Zero-point energy of singlet FPbBr with the exact kinetic energy

In singlet FPbBr, let ρ₁ and ρ₂ be the vectors from the central Pb to F and Br, in units of 2.06 and 2.633 Å, and θ the angle between them. Put uᵢ = 1/|ρᵢ|, zᵢ = 1 − uᵢ and d = cos θ + 0.156. With the commonest isotopes and the centre of mass removed, in cm⁻¹,

H = −0.2091∇₁² − 0.03081∇₂² − (0.1382∇₁ + 0.1081∇₂)² + V₁ + V₂ + (0.2091u₁² + 0.03081u₂²)(52200d² + 4600d³) + W,
V₁ = 293000z₁² − 386000z₁³ + 20000000z₁⁶,
V₂ = 246000z₂² − 397000z₂³ + 30000000z₂⁶,
W = 34000z₁z₂ + 7800z₁u₁d + 9800z₂u₁d.

The potential was fitted to B3LYP/def2-TZVPP gradients near equilibrium, except for the sixth powers, which were added to keep each Vᵢ above most of its quadratic term. The rounded numbers define H. Bound the lowest of its levels E₀ ≤ E₁ ≤ … with zero angular momentum. All claims are about this model, not about experiment.

Bounds, including any figure marked "at least", are rounded outwards (lower ones down, upper ones up), and the coefficients of inequalities in the safe direction. Gaps and percentages come from the printed bounds.

Three steps lead to a solvable operator below H. The term with the sum of gradients is the central Pb atom's kinetic energy, which is nonnegative and is dropped. By Sturm's theorem V₁ ≥ 244000z₁² and V₂ ≥ 201000z₂². And completing squares, 34000z₁z₂ ≥ −11100z₁² − 26100z₂², 7800z₁u₁d ≥ −9700z₁² − 7500·0.2091u₁²d² and 9800z₂u₁d ≥ −15400z₂² − 7500·0.2091u₁²d²; the bend on the other bond is lowered by the same 15000d², to match.

At zero angular momentum ψ depends only on the lengths ρᵢ and on c = cos θ, and on ρ₁ρ₂ψ each −∇ᵢ² acts as −∂²/∂ρᵢ² + uᵢ²L², with L² = −∂_c(1 − c²)∂_c. What is left therefore separates, since both bonds see the same angular operator L² + 37200d² + 4600d³. Its lowest levels λ are at least 189.72, 569.55 and 948.18, as found in Legendre polynomials with the potential among high degrees replaced by its minimum.

Each bond is then a Kratzer problem k(−∂²/∂ρ² + λu²) + Dz², with levels D(1 − g/n²) for g = D/k and n = v + ½ + √(g + λ + ¼), v = 0, 1, …. For Pb–F, k = 0.2091 and D = 244000 − 11100 − 9700 = 223200, so g ≈ 1067430 and the lowest has n − √g ≈ 0.591932 and an energy of at least 255.53. For Pb–Br, k = 0.03081 and D = 201000 − 26100 − 15400 = 159500, so g ≈ 5176890 and the lowest has n − √g ≈ 0.541746 and an energy of at least 75.92. Adding the two bonds' energies at the same λ, for quanta (v₁, v₂, angular), gives E₀ ≥ 331.45 from (0, 0, 0), E₁ ≥ 422.4 from (0, 0, 1), E₂ ≥ 471.46 from (0, 1, 0) and E₃ ≥ 513 from (0, 0, 2) (200 ms).

That bound on E₀ is 86.1 under the best upper bound below, or 21% of E₀. In the best trial state below (uncertified), the central atom's kinetic energy accounts for 28.1 of it, the lowered stretching curves for 30.3 and the cross terms for 26.0; the other 1.7 is gained by relaxing the state.

Temple's inequality needs a bound on E₁ above E₀ ≈ 417.5, and 422.4 leaves a margin of only 4.9. Call the separable operator H₀. The levels of H₀ + t(H − H₀) rise with t, so a lower bound at one t holds at all larger t, and for H. If at some t a level's Ritz value is under the known bound on the next, Lehmann's method bounds that level and all lower ones from below. Starting from the separable state (0, 1, 0), with 520 functions (23 s):

t | known | Ritz value of the level beneath, at this t | new bounds
0.4 | E₂ ≥ 471.46 | 466.3 | E₁ ≥ 466.3

Now take ρ₁^1134.2 exp(−1133ρ₁) ρ₂^2407.3 exp(−2406ρ₂) (1 − cos θ)^122(1 + cos θ)^89 times a polynomial in ρ₁, ρ₂ and cos θ. All integrals are rational multiples of its norm (3.5 s). The Ritz energy ε is an upper bound, and with E₁ ≥ 466.3 and the variance σ², Temple's lower bound is ε − σ²/(466.3 − ε), provided that the denominator is positive.

degree | functions | ε | σ² | Temple's bound | gap/E₀
0 | 1 | 418.0 | 309.1 | 411.5 | 1.6%
2 | 10 | 417.6 | 91.47 | 415.7 | 0.46%
4 | 35 | 417.5091 | 0.4438 | 417.4999 | 0.0022%
6 | 84 | 417.508793 | 0.003061 | 417.508730 | 1.5×10⁻⁵%
8 | 165 | 417.508791 | 3.779×10⁻⁵ | 417.508790 | 2.4×10⁻⁷%

So 417.508790 ≤ E₀ ≤ 417.508791 for singlet FPbBr. The harmonic frequencies of this H are 517.612, 207.162 and 112.221, and half their sum, 418.4975, is too high by at least 0.98. The best state has ⟨z₁⟩ = 0.00189, ⟨z₂⟩ = 0.000849 and ⟨d⟩ = −0.0014, uncertified.

Gaps and ratios use the printed bounds unless stated. Intermediate decimals and uncertified values are each rounded from full precision, but the half sum and the gain from relaxing use the printed ones. The final lower bound is the row of degree 8.